Quantum Max Cut on a gyroelongated hexagonal pyramid, with weights

On 13 qubits, hᵢⱼ = (1 − SWAPᵢⱼ)/2 projects on a singlet. Bound the top eigenvalue λ of Σ w hᵢⱼ over the 30 edges:
w = 3 on 1–7, 1–13, 2–3, 2–13, 3–9, 4–5, 4–11, 5–13, 6–7, 6–13, 7–8, 7–12
w = 2 on 1–8, 2–9, 3–13, 4–13, 5–11, 6–12, 9–10, 10–11
w = 1 on 1–2, 1–6, 2–8, 3–4, 3–10, 4–10, 5–6, 5–12, 8–9, 11–12

Bounds are rounded outwards (lower ones down, upper ones up). Percentages come from the printed bounds, and the share of λ that the matching achieves is rounded down.

Any state's score bounds λ from below. A maximum cut, {1…6,8,10,12} | {7,9,11,13}, misses 1–2, 1–6, 1–8, 2–3, 2–8, 3–4, 3–10, 4–5, 4–10, 5–6, 5–12, 6–12, and scores 44/2 as a product state. Singlets on the matching 1–8, 2–13, 3–9, 4–5, 7–12, 10–11 leave 1/4 on the other edges, and score 16 + 46/4 = 27.5.

From above, a star of d edges has Σh ≤ (d+1)/2, so the positive parts of 2⟨h⟩ − 1 form a fractional matching. Its dual, yᵢ + yⱼ ≥ w with y = 2 on {3,4,7,13} and 1 on {1,2,5,6,8…12}, gives λ ≤ (62 + 17)/2 = 39.5.

Squares of Hermitian operators are nonnegative, and expand by h² = h and {hᵢⱼ, hᵢₖ} = (hᵢⱼ + hᵢₖ − hⱼₖ)/2. Images are under (1 6)(2 5)(3 4)(8 12)(9 11).
  (5 − (h₁,₂ + h₂,₉) − 3h₂,₃ − 2(h₂,₈ + h₂,₁₃))² = 25 − 5(h₁,₂ + h₂,₉) − 12h₂,₃ − 9(h₂,₈ + h₂,₁₃) − 1.5(h₁,₃ + h₃,₉) − (h₁,₈ + h₁,₁₃ + h₈,₉ + h₉,₁₃) − 0.5h₁,₉ − 3(h₃,₈ + h₃,₁₃) − 2h₈,₁₃, weight 24, 2 images
  (7 − 4h₂,₃ − 3(h₃,₄ + h₃,₉ + h₃,₁₃))² = 49 − 22h₂,₃ − 18(h₃,₄ + h₃,₉ + h₃,₁₃) − 6(h₂,₄ + h₂,₉ + h₂,₁₃) − 4.5(h₄,₉ + h₄,₁₃ + h₉,₁₃), weight 7, 2 images
  (5 − 2(h₁,₇ + h₆,₇ + h₇,₈ + h₇,₁₂))² = 25 − 10(h₁,₇ + h₆,₇ + h₇,₈ + h₇,₁₂) − 2(h₁,₆ + h₁,₈ + h₁,₁₂ + h₆,₈ + h₆,₁₂ + h₈,₁₂), weight 36
  (6 − 2h₂,₉ − 3(h₃,₉ + h₈,₉ + h₉,₁₀))² = 36 − 11h₂,₉ − 15(h₃,₉ + h₈,₉ + h₉,₁₀) − 3(h₂,₃ + h₂,₈ + h₂,₁₀) − 4.5(h₃,₈ + h₃,₁₀ + h₈,₁₀), weight 16, 2 images
  (3 − 2(h₉,₁₀ + h₁₀,₁₁))² = 9 − 6(h₉,₁₀ + h₁₀,₁₁) − 2h₉,₁₁, weight 16
  (8 − 4(h₁,₁₃ + h₆,₁₃) − 2(h₂,₁₃ + h₅,₁₃) − (h₃,₁₃ + h₄,₁₃))² ≤ 64 − 28(h₁,₁₃ + h₆,₁₃) − 16(h₂,₁₃ + h₅,₁₃) − 8.5(h₃,₁₃ + h₄,₁₃) − 4(h₁,₂ + h₅,₆) − 8h₁,₆ − (h₂,₃ + h₄,₅) − 0.5h₃,₄ (non-edges dropped), weight 26
  (3 − 2(h₁,₂ + h₁,₁₃ + h₂,₁₃))² = 9 − 6(h₁,₂ + h₁,₁₃ + h₂,₁₃), weight 7, 2 images
  (3 − 2(h₁,₇ + h₁,₈ + h₇,₈))² = 9 − 6(h₁,₇ + h₁,₈ + h₇,₈), weight 72, 2 images
  (3 − 2(h₂,₃ + h₂,₉ + h₃,₉))² = 9 − 6(h₂,₃ + h₂,₉ + h₃,₉), weight 33, 2 images
  (3 − 2(h₂,₃ + h₂,₁₃ + h₃,₁₃))² = 9 − 6(h₂,₃ + h₂,₁₃ + h₃,₁₃), weight 13, 2 images
  (3 − 2(h₃,₉ + h₃,₁₀ + h₉,₁₀))² = 9 − 6(h₃,₉ + h₃,₁₀ + h₉,₁₀), weight 32, 2 images
The weighted sum is ≥ 0, with constant 2×24×25 + 2×7×49 + 36×25 + 2×16×36 + 16×9 + 26×64 + 2×7×9 + 2×72×9 + 2×33×9 + 2×13×9 + 2×32×9 = 8572. Dropping non-edges, each coefficient of −h should reach 264w:
  1–2, 5–6: 24×5 + 26×4 + 7×6 = 266
  1–6: 36×2 + 26×8 = 280
  1–7, 6–7: 36×10 + 72×6 = 792
  1–8, 6–12: 24×1 + 36×2 + 72×6 = 528
  1–13, 6–13: 24×1 + 26×28 + 7×6 = 794
  2–3, 4–5: 24×12 + 7×22 + 16×3 + 26×1 + 33×6 + 13×6 = 792
  2–8, 5–12: 24×9 + 16×3 = 264
  2–9, 5–11: 24×5 + 7×6 + 16×11 + 33×6 = 536
  2–13, 5–13: 24×9 + 2×7×6 + 26×16 + 13×6 = 794
  3–4: 2×7×18 + 26×0.5 = 265
  3–9, 4–11: 24×1.5 + 7×18 + 16×15 + 33×6 + 32×6 = 792
  3–10, 4–10: 16×4.5 + 32×6 = 264
  3–13, 4–13: 24×3 + 7×18 + 7×4.5 + 26×8.5 + 13×6 = 528.5
  7–8, 7–12: 36×10 + 72×6 = 792
  8–9, 11–12: 24×1 + 16×15 = 264
  9–10, 10–11: 16×15 + 16×6 + 32×6 = 528
So λ ≤ 8572/264 < 32.4697.

Diagonalization certifies 29.7561 ≤ λ ≤ 29.7562. Measured from the lower end, the stars are 33% off and these squares 9.1%. At level k of a hierarchy, a semidefinite program finds the best sum of squares of degree-k polynomials in Paulis or swaps:
  Pauli level 1 (43 moments): λ ≤ 38.6852, 30% off
  swap level 1 (1138 moments, 0.6 s): λ ≤ 30.7451, 3.3% off
  Pauli level 2 (1138 moments, 1 s): λ ≤ 30.2708, 1.7% off

Uncertified ⟨h⟩ at swap level 1 (in brackets, the top eigenstate), for one edge of each symmetry class: 0.24 (0.25) on 1–2, 0.12 (0.004) on 1–6, 0.55 (0.63) on 1–7, 0.41 (0.22) on 1–8, 0.64 (0.71) on 1–13, 0.73 (0.81) on 2–3, 0.60 (0.60) on 2–8, 0.17 (0.10) on 2–9, 0.44 (0.34) on 2–13, 0.44 (0.27) on 3–4, 0.59 (0.58) on 3–9, 0.20 (0.17) on 3–10, 0.26 (0.25) on 3–13, 0.52 (0.49) on 7–8, 0.54 (0.58) on 8–9, 0.68 (0.67) on 9–10. The relaxation puts 24.196 on the 78 pairs within {1…13}, where a total spin ≥ 1/2 allows (13 − 1)(13 + 3)/8 = 24. That constraint alone gives 30.7119, closing 3% of the gap.

By the printed squares alone, the matching achieves 27.5/32.4697 ≥ 84.6% of λ.